Binary alloy on the fcc lattice, with V₁, V₂ and W

The infinite fcc lattice consists of the integer points (x, y, z) with x + y + z even, with metric R² = x² + y² + z². Each site has an occupation n = 0 or 1, and H = Σ V nᵢnⱼ + Σ W nᵢnⱼnₖ, counting each pair once, with couplings labelled by symmetry class. A solute atom has n = 1, and a host atom n = 0. W acts on every image of the right triangle (0,0,0), (2,0,0), (1,1,0) (12 per site).

class | R² | example | pairs per site
1 | 2 | (0,0,0) to (1,1,0) | 6
2 | 4 | (0,0,0) to (2,0,0) | 3

Bound the least energy per site E₀ at each concentration θ from 0 to 1, for (V₁, V₂, W) = (6, −4, −1), (10, 6, 3), (20, 10, 3), (8, 2, −1) and (3, 3, −1).

With spatial averages θ = ⟨n⟩, P = ⟨nᵢnⱼ⟩ and T = ⟨nᵢnⱼnₖ⟩, the energy per site is E = 6V₁P₁ + 3V₂P₂ + 12WT. An inequality that holds in every state of a small cluster can be averaged over all the cluster's symmetry images. That makes it a linear constraint on these moments in any configuration, periodic or not. Below, a, b, c, … are the values on a cluster's sites, in order, and brackets give the classes of their pairs. Coexisting domains of two structures attain the chord between their points (θ, E). Kanamori's method proves a chord to be E₀ by writing E minus the chord as a sum of nonnegative terms.

For (6, −4, −1), E = 36P₁ − 12P₂ − 12T. A search of periodic cells suggests these structures, with moments (θ, P₁, P₂, T):
I: the pure host; (0, 0, 0, 0); E = 0
II: solute atoms only at (0,0,0), with periods (2,0,0), (0,2,0), (0,0,2) (4-site cell, L1₂ order); (1/4, 0, 1/4, 0); E = −3
III: solute atoms only where y ≡ 0 mod 2 (2-site cell, L1₀ order); (1/2, 1/6, 1/2, 1/6); E = −2
IV: host atoms only at (0,0,0), with periods (2,0,0), (0,2,0), (0,0,2) (4-site cell, L1₂ order); (3/4, 1/2, 3/4, 1/2); E = 3
V: the pure solute; (1, 1, 1, 1); E = 12

On the pair a (0,0,0), b (2,0,0) [in class 2], L₁ = ⟨b(1−a)⟩ = θ − P₂ ≥ 0.
On the right triangle a (0,0,0), b (2,0,0), c (1,1,0) [ac, bc in class 1; abc in T], ⟨ac(1−b) + bc(1−a)⟩ = 2P₁ − 2T, so L₂ = P₁ − T ≥ 0.
Chord I–II is exact, as E + 12θ = 12L₁ + 12L₂ + 24P₁ ≥ 0.
On the regular tetrahedron a (0,0,0), b (1,1,0), c (1,0,1), d (0,1,1) [all pairs in class 1], the integer N = a+b+c+d has ⟨N⟩ = 4θ and ⟨N²⟩ = 4θ + 12P₁, so (N−1)(N−2) ≥ 0 gives L₃ = 1 − 4θ + 6P₁ ≥ 0.
Chord II–III is exact, as E − (4θ − 4) = 12L₁ + 12L₂ + 4L₃ ≥ 0.
On the sites of L₃, N = a+b+c+d has ⟨N⟩ = 4θ and ⟨N²⟩ = 4θ + 12P₁, so (N−2)(N−3) ≥ 0 gives L₄ = 3 − 8θ + 6P₁ ≥ 0.
Chord III–IV is exact, as E − (20θ − 12) = 12L₁ + 12L₂ + 4L₄ ≥ 0.
On (0,0,0), (1,1,0) [in class 1], L₅ = ⟨(1−a)(1−b)⟩ = 1 − 2θ + P₁ ≥ 0.
Chord IV–V is exact, as E − (36θ − 24) = 12L₁ + 12L₂ + 24L₅ ≥ 0.

The formation energies E − 12θ are −6 (II), −8 (III) and −6 (IV). A linear program at fixed θ also bounds E₀, starting from the range that the one-site moment leaves each term alone (Fréchet's inequalities). The table gives its bound at the θ of II, III and IV as larger clusters are admitted, and the worst gap there, relative to the 13/2 by which III beats a random arrangement with the same θ, which has E = 9/2.

θ | 1/4 | 1/2 | 3/4 | gap
each term alone (Fréchet) | −6 | −12 | 0 | 154%
plus L on ≤ 3 sites | −3 | −6 | 3 | 62%
plus L on ≤ 4 sites | −3 | −2 | 3 | 0

For (10, 6, 3), E = 60P₁ + 18P₂ + 36T. The candidates are:
I: θ = 0, E = 0
VI: solute atoms only where 3x + 5y − z ≡ 0 mod 12 (6-site cell, space group C2/m); (1/6, 0, 0, 0); E = 0
VII: solute atoms only where 3x + 5y − z ≡ 0, 4 mod 12 (6-site cell, space group C2/m); (1/3, 1/12, 0, 0); E = 5
VIII: solute atoms only where x + y − z ≡ 0 mod 4 (2-site cell, L1₁ order); (1/2, 1/4, 0, 0); E = 15
IX: host atoms only where 3x + 5y − z ≡ 0, 4 mod 12 (6-site cell, space group C2/m); (2/3, 5/12, 1/3, 1/6); E = 37
X: host atoms only where 3x + 5y − z ≡ 0 mod 12 (6-site cell, space group C2/m); (5/6, 2/3, 2/3, 1/2); E = 70
V: θ = 1, E = 114

Chord I–VI is exact, as E = 60P₁ + 18P₂ + 36T ≥ 0.
On the regular octahedron a (1,0,−1), b (1,−1,0), c (0,0,0), d (2,0,0), e (1,1,0), f (1,0,1) [ab, ac, ad, ae, bc, bd, bf, ce, cf, de, df, ef in class 1; af, be, cd in 2], N = a+b+c+d+e+f has ⟨N⟩ = 6θ and ⟨N²⟩ = 6θ + 24P₁ + 6P₂, so (N−1)(N−2) ≥ 0 gives L₆ = 1 − 6θ + 12P₁ + 3P₂ ≥ 0.
Chord VI–VII is exact, as E − (30θ − 5) = 5L₆ + 3P₂ + 36T ≥ 0.
On the sites of L₆, N = a+b+c+d+e+f has ⟨N⟩ = 6θ and ⟨N²⟩ = 6θ + 24P₁ + 6P₂, so (N−2)(N−3) ≥ 0 gives L₇ = 1 − 4θ + 4P₁ + P₂ ≥ 0.
Chord VII–VIII is exact, as E − (60θ − 15) = 15L₇ + 3P₂ + 36T ≥ 0.
On the sites of L₂, L₈ = ⟨c(1−a)(1−b)⟩ = θ − 2P₁ + T ≥ 0.
On the square a (1,−1,0), b (0,0,0), c (2,0,0), d (1,1,0), add these lines, whose means follow the arrows:
  a + b + c + d → 4θ
  −2(ab + ac + bd + cd) → −8P₁
  −2(ad + bc) → −4P₂
  3(abc + abd + acd + bcd) → 12T
Over 2⁴ states the least sum is 0, so L₉ = θ − 2P₁ − P₂ + 3T ≥ 0.
On the sites of L₆, N = a+b+c+d+e+f has ⟨N⟩ = 6θ and ⟨N²⟩ = 6θ + 24P₁ + 6P₂, so (N−3)(N−4) ≥ 0 gives L₁₀ = 2 − 6θ + 4P₁ + P₂ ≥ 0.
Chord VIII–IX is exact, as E − (132θ − 51) = (27/2)L₈ + (15/2)L₉ + (51/2)L₁₀ ≥ 0.
On (0,0,0), (2,0,0), (1,1,0) [ac, bc in 1; ab in 2; abc in T], L₁₁ = ⟨(1−a)(1−b)(1−c)⟩ = 1 − 3θ + 2P₁ + P₂ − T ≥ 0.
On the regular octahedron a (1,0,−1), b (1,−1,0), c (0,0,0), d (2,0,0), e (1,1,0), f (1,0,1), add:
  2(a + b + c + d + e + f) → 12θ
  −2(ab + ac + ad + ae + bc + bd + bf + ce + cf + de + df + ef) → −24P₁
  −8(af + be + cd) → −24P₂
  3(abe + abf + acd + acf + adf + aef + bcd + bce + bde + bef + cde + cdf) → 36T
Over 2⁶ states the least sum is −4, so L₁₂ = 1 + 3θ − 6P₁ − 6P₂ + 9T ≥ 0.
Chord IX–X is exact, as E − (198θ − 95) = 21L₈ + 84L₁₁ + 11L₁₂ ≥ 0.
Chord X–V is exact, as E − (264θ − 150) = 132L₅ + 54L₈ + 18L₁₁ ≥ 0.
The formation energies E − 114θ are −19 (VI), −33 (VII), −42 (VIII), −39 (IX) and −25 (X).

For (20, 10, 3), E = 120P₁ + 30P₂ + 36T. The candidates are:
I: θ = 0, E = 0
VI: θ = 1/6, E = 0
XI: solute atoms only where x − z ≡ 0 mod 3 (3-site cell, space group Immm); (1/3, 1/18, 1/9, 0); E = 10
VIII: θ = 1/2, E = 30
IX: θ = 2/3, E = 66
X: θ = 5/6, E = 118
V: θ = 1, E = 186

Chord I–VI is exact, as E = 120P₁ + 30P₂ + 36T ≥ 0.
Chord VI–XI is exact, as E − (60θ − 10) = 10L₆ + 36T ≥ 0.
Chord XI–VIII is exact, as E − (120θ − 30) = 30L₇ + 36T ≥ 0.
Chord VIII–IX is exact, as E − (216θ − 78) = 9L₈ + 9L₉ + 39L₁₀ ≥ 0.
Chord IX–X is exact, as E − (312θ − 142) = 18L₈ + 126L₁₁ + 16L₁₂ ≥ 0.
Chord X–V is exact, as E − (408θ − 222) = 192L₅ + 66L₈ + 30L₁₁ ≥ 0.
The formation energies E − 186θ are −31 (VI), −52 (XI), −63 (VIII), −58 (IX) and −37 (X).

For (8, 2, −1), E = 48P₁ + 6P₂ − 12T. The candidates are:
I: θ = 0, E = 0
VI: θ = 1/6, E = 0
XII: solute atoms only where 2x + z ≡ 0 mod 4 (4-site cell, D0₂₂ order); (1/4, 0, 1/6, 0); E = 1
XI: θ = 1/3, E = 10/3
III: θ = 1/2, E = 9
IV: θ = 3/4, E = 45/2
V: θ = 1, E = 42

Chord I–VI is exact, as E = 12L₂ + 36P₁ + 6P₂ ≥ 0.
Chord VI–XII is exact, as E − (12θ − 2) = 12L₂ + 2L₆ + 12P₁ ≥ 0.
On the sites of L₁₂, add:
  −4(a + b + c + d + e + f) → −24θ
  4(ab + ac + ad + ae + bc + bd + bf + ce + cf + de + df + ef) → 48P₁
  4(af + be + cd) → 12P₂
  −3(abe + abf + acd + acf + adf + aef + bcd + bce + bde + bef + cde + cdf) → −36T
Over 2⁶ states the least sum is −4, so L₁₃ = 1 − 6θ + 12P₁ + 3P₂ − 9T ≥ 0.
Chord XII–XI is exact, as E − (28θ − 6) = 4L₃ + (2/3)L₆ + (4/3)L₁₃ ≥ 0.
On the sites of L₁₂, add:
  −3(a + b + c + d + e + f) → −18θ
  2(ab + ac + ad + ae + bc + bd + bf + ce + cf + de + df + ef) → 24P₁
  2(af + be + cd) → 6P₂
  −(abe + abf + acd + acf + adf + aef + bcd + bce + bde + bef + cde + cdf) → −12T
Over 2⁶ states the least sum is −4, so L₁₄ = 2 − 9θ + 12P₁ + 3P₂ − 6T ≥ 0.
Chord XI–III is exact, as E − (34θ − 8) = 4L₃ + 2L₁₄ ≥ 0.
On a (0,0,0), b (2,0,0), c (1,1,0), d (1,0,1), e (0,1,1), add:
  −b − 2(a + c + d + e) → −9θ
  ac + ad + ae + bc + bd + cd + ce + de → 8P₁
  ab → P₂
  −(abc + abd) → −2T
Over 2⁵ states the least sum is −3, so L₁₅ = 3 − 9θ + 8P₁ + P₂ − 2T ≥ 0.
Chord III–IV is exact, as E − (54θ − 18) = 6L₁₅ ≥ 0.
Chord IV–V is exact, as E − (78θ − 36) = 6L₂ + 30L₅ + 6L₁₁ ≥ 0.
The formation energies E − 42θ are −7 (VI), −19/2 (XII), −32/3 (XI), −12 (III) and −9 (IV).

For (3, 3, −1), E = 18P₁ + 9P₂ − 12T. The candidates are:
I: θ = 0, E = 0
VI: θ = 1/6, E = 0
VII: θ = 1/3, E = 3/2
VIII: θ = 1/2, E = 9/2
V: θ = 1, E = 15

Chord I–VI is exact, as E = 12L₂ + 6P₁ + 9P₂ ≥ 0.
Chord VI–VII is exact, as E − (9θ − 3/2) = (1/6)L₆ + (4/3)L₁₃ + (9/2)P₂ ≥ 0.
On the sites of L₉, add:
  −4(a + b + c + d) → −16θ
  4(ab + ac + bd + cd) → 16P₁
  4(ad + bc) → 8P₂
  −3(abc + abd + acd + bcd) → −12T
Over 2⁴ states the least sum is −4, so L₁₆ = 1 − 4θ + 4P₁ + 2P₂ − 3T ≥ 0.
Chord VII–VIII is exact, as E − (18θ − 9/2) = (9/2)L₁₆ + (3/2)T ≥ 0.
Chord VIII–V is exact, as E − (21θ − 6) = 3L₁₁ + 3L₁₆ ≥ 0.
The formation energies E − 15θ are −5/2 (VI), −7/2 (VII) and −3 (VIII).

The searches whose results were kept took 0.4 s, with candidate clusters and inequalities already listed.